Casimir bounds for a Heisenberg magnet on an infinite decorated chain of three sites per cell

Site i has spin sᵢ and spin vector Sᵢ (ħ = 1). H is the sum of h over all shifts of the site numbers by multiples of 3. Enclose the ground-state energy per cell, e₀, for
  (a) h = 4S₁·S₂ + 4S₂·S₃ + 3S₃·S₆, with spin 1 on sites 1 and 3; 2 on site 2
  (b) h = S₁·S₂ + S₂·S₃ + S₃·S₆, with spin 2 on site 1; 1 on sites 2 and 3
  (c) h = S₁·S₂ + S₂·S₃ + S₃·S₆, with spin 1 on sites 1 and 3; 3/2 on site 2

Bounds are rounded outwards (lower ones down, upper ones up). Percentages come from the rounded numbers as printed.

(a) Giving each term its own lowest eigenvalue, e₀ ≥ −30. Larger blocks can do better, and the addition of angular momenta solves some of them. Translates of a term count as the same term.

If the spins of two groups of sites add up to p ≥ q, the scalar product of their spin vectors is at least −q(p + 1). Allowing stars (a site with some of its neighbours), write h as the sum of the left sides in
  (3/2)S₁·S₂ ≥ −(3/2)·1·3 = −9/2
  (5/2)S₂·(S₁ + S₃) ≥ −(5/2)·2·3 = −15
  (3/2)S₆·(S₃ + S₅ + S₉) ≥ −(3/2)·1·5 = −15/2
The shared terms add up: 3/2 + 5/2 = 4 for S₁·S₂; 5/2 + 3/2 = 4 for S₂·S₃; (3/2)·2 = 3 for S₃·S₆. So e₀ ≥ −27.

For an upper bound, take the state, repeated every three sites, with
  S₂ and S₁ + S₃ (spin 2) coupled to spin 0, with scalar product −6
In a group of sites at its largest spin p, Sᵢ acts as sᵢ/p times the group's spin, and an inner bond gives sᵢsⱼ. A bond between separate factors of the state gives ⟨Sᵢᶻ⟩⟨Sⱼᶻ⟩. This gives ⟨h⟩ = 4·(−3) + 4·(−3) = −24.

Hence −27 ≤ e₀ ≤ −24, a gap of 13% of the trial energy's depth below the spectrum's mean (at 0).

(b) Term by term, e₀ ≥ −7.

Allowing stars, write h as the sum of the left sides in
  (1/2)S₁·S₂ ≥ −(1/2)·1·3 = −3/2
  (1/2)S₂·(S₁ + S₃) ≥ −(1/2)·1·4 = −2
  (1/2)S₆·(S₃ + S₅ + S₉) ≥ −2
Here 1/2 + 1/2 = 1 for S₁·S₂, S₂·S₃; (1/2)·2 = 1 for S₃·S₆. So e₀ ≥ −11/2 = −5.5.

For an upper bound, take the state, repeated every six sites, with
  S₁ + S₃ (spin 3) and S₂ coupled to spin 2 up, with scalar product −4 and ⟨S₁ᶻ⟩ = 16/9, ⟨S₂ᶻ⟩ = −2/3, ⟨S₃ᶻ⟩ = 8/9
  S₄ + S₆ (spin 3) and S₅ coupled to spin 2 down, with scalar product −4 and ⟨S₄ᶻ⟩ = −16/9, ⟨S₅ᶻ⟩ = 2/3, ⟨S₆ᶻ⟩ = −8/9
The moments follow from a rule: if spins p and q are coupled to total spin S with Sᶻ = S, the first has the mean z component [S(S+1) + p(p+1) − q(q+1)]/(2S + 2). Two cells give e₀ ≤ [−8/3 − 4/3 + (8/9)·(−8/9) − 8/3 − 4/3 + (−8/9)·(8/9)]/2 = −388/81 ≤ −4.7901.

Hence −5.5 ≤ e₀ ≤ −4.7901, a gap of 15% of the trial energy's depth below the spectrum's mean (at 0).

(c) Term by term, e₀ ≥ −7.

Allowing stars, write h as the sum of the left sides in
  (1/2)S₁·S₂ ≥ −(1/2)·1·(5/2) = −5/4
  (1/2)S₂·(S₁ + S₃) ≥ −(1/2)·(3/2)·3 = −9/4
  (1/2)S₆·(S₃ + S₅ + S₉) ≥ −(1/2)·1·(9/2) = −9/4
Here 1/2 + 1/2 = 1 for S₁·S₂, S₂·S₃; (1/2)·2 = 1 for S₃·S₆. So e₀ ≥ −23/4 = −5.75.

For an upper bound, take the state, repeated every six sites, with
  S₁ + S₃ (spin 2) and S₂ coupled to spin 1/2 down, with scalar product −9/2 and ⟨S₁ᶻ⟩ = ⟨S₃ᶻ⟩ = −1/2, ⟨S₂ᶻ⟩ = 1/2
  S₄ + S₆ (spin 2) and S₅ coupled to spin 1/2 up, with scalar product −9/2 and ⟨S₄ᶻ⟩ = ⟨S₆ᶻ⟩ = 1/2, ⟨S₅ᶻ⟩ = −1/2
Two cells give e₀ ≤ [−9/4 − 9/4 + (−1/2)·(1/2) − 9/4 − 9/4 + (1/2)·(−1/2)]/2 = −19/4 = −4.75.

Hence −5.75 ≤ e₀ ≤ −4.75, a gap of 21% of the trial energy's depth below the spectrum's mean (at 0).